Bounds on the pair-binding energy of a 12-site piece of the triangular lattice in the attractive Hubbard model

The sites, with one orbital each, lie on a triangular grid:

   1
 2   3   4   5
   6       7   8   9
        10      11  12

The 17 nearest-neighbour bonds are 1–2–3–4–5, 7–8–9, 11–12, 1–3, 2–6, 3–6, 4–7, 5–7, 5–8, 7–10, 8–11, 9–11 and 9–12. The Hamiltonian is H = −t Σ hᵢⱼ + Σ εᵢnᵢ + U Σ nᵢ↑nᵢ↓, where hᵢⱼ = Σσ (c†ᵢσ cⱼσ + h.c.) hops along a bond. Here t = 1 and U = −1, so energies are in units of t. The site energy εᵢ is −1 on site 7, and 0 elsewhere.

E(N) is the lowest energy of this finite lattice model with N electrons and any spin. We bound Δ = E(10) + E(8) − 2E(9).

Bounds are rounded outwards (lower ones down, upper ones up). Differences and percentages come from the printed numbers.

The one-electron levels are −3.365, −2.663, −2.203, −0.452, −0.135, 0, 0.708, 1 (twice), 1.322, 1.683 and 2.105, so nine free electrons leave an open shell, with one in the orbital at −0.135. Site by site, the frontier orbital is (0.12, 0.23, −0.21, −0.49, 0.17, 0.12, −0.03, 0.54, −0.03, −0.20, −0.03, −0.51) at −0.135.

energy | N = 8 | N = 9 | N = 10 | second difference
free electrons | −17.366 | −17.501 | −17.636 | 0.000
least interaction energy | −4 | −4 | −5 | −1
best determinant found (upper bounds) | −18.897 | −19.324 | −19.983 | −0.232
Lanczos vector (upper bounds) | −19.027 | −19.456 | −20.131 | −0.246

The Lanczos vectors have spins 0, 1/2 and 0. To prove Δ < 0, a lower bound on E(9) must exceed the mean of its neighbours' upper bounds, −19.579. For each N we minimize ⟨H⟩ over moments for which ⟨A†B⟩ is a positive semidefinite matrix and ⟨A†(Σnᵢ − N)⟩ = 0, averaging over the four permutations of the sites that preserve H, and verify the dual solution in interval arithmetic. For N = 9 every multiplet has a member with total Sᶻ = ½, so that is fixed too. Rung 0 draws A and B from 1, cᵢσ, nᵢ, nᵢ↑nᵢ↓, cᵢ↑cᵢ↓ and the spins Sᵢ, and each later rung adds a family, all together with adjoints, spin-rotated images and i ↔ j.

rung | added | most moments | seconds | E(8) ≥ | E(9) ≥ | E(10) ≥ | Δ ≥ | Δ ≤
0 | – | 635 | 0.5 | −21.366 | −21.501 | −22.636 | −5.090 | 3.844
1 | nᵢ↓cᵢ↑ on the 12 sites | 913 | 0.6 | −19.213 | −19.692 | −20.398 | −0.699 | 0.226
2 | c†ⱼ↓cᵢ↑cᵢ↓ on the 17 bonds | 2277 | 6.6 | −19.154 | −19.608 | −20.354 | −0.596 | 0.058
3 | nᵢcⱼ↑ on the 17 bonds | 4417 | 55 | −19.068 | −19.512 | −20.208 | −0.364 | −0.134

Rung 3 is the first to prove Δ < 0, so no chemical potential makes N = 9 the ground state. Moving one electron between two separate copies that hold 9 each lowers their total energy by 0.134 to 0.364. The last brackets on the three energies are 0.041, 0.056 and 0.077 wide, which makes that on Δ 0.230 wide, or 93% of the trial states' |Δ|.

Rung 2 gives these bounds when it is told less about the sector. With only the mean number fixed, it admits an equal mixture of 8 and 10 electrons, so no list of operators could prove Δ < 0.

rung 2 with | E(8) ≥ | E(9) ≥ | E(10) ≥ | Δ ≥ | Δ ≤
no condition on Sᶻ | −19.154 | −19.801 | −20.354 | −0.596 | 0.444
only ⟨Σnᵢ⟩ = N | −19.155 | −19.802 | −20.355 | −0.598 | 0.446

These are some of the last rung's uncertified moments, with the symmetry-averaged trial states' in brackets.

moment | N = 8 | N = 9 | N = 10
⟨n₁⟩ | 0.357 (0.354) | 0.417 (0.370) | 0.519 (0.387)
⟨n₂⟩ | 0.641 (0.633) | 0.694 (0.703) | 0.721 (0.739)
⟨n₃⟩ | 0.713 (0.704) | 0.757 (0.756) | 0.768 (0.763)
⟨n₄⟩ | 0.718 (0.681) | 0.986 (1.008) | 1.185 (1.265)
⟨n₅⟩ | 0.677 (0.705) | 0.690 (0.703) | 0.700 (0.697)
⟨n₇⟩ | 1.175 (1.172) | 1.174 (1.167) | 1.171 (1.162)
⟨n₈⟩ | 0.512 (0.493) | 0.775 (0.780) | 1.028 (1.127)
Σ⟨nᵢ↑nᵢ↓⟩ | 1.876 (1.813) | 2.207 (2.107) | 2.788 (2.673)

Around other electron numbers, rung 2 gives:

N | E(N) ≥ | E(N) ≤ | Δ ≥ | trial Δ | Δ ≤
5 | −14.925 | −14.897 | – | – | –
6 | −17.444 | −17.428 | 1.834 | 1.899 | 1.931
7 | −18.097 | −18.060 | −0.478 | −0.335 | −0.261
8 | −19.154 | −19.027 | 0.349 | 0.538 | 0.792
9 | −19.608 | −19.456 | −0.596 | −0.246 | 0.058
10 | −20.354 | −20.131 | 0.067 | 0.431 | 0.877
11 | −20.587 | −20.375 | −0.789 | −0.439 | −0.015
12 | −21.185 | −21.058 | 0.563 | 0.931 | 1.185
13 | −20.966 | −20.810 | – | – | –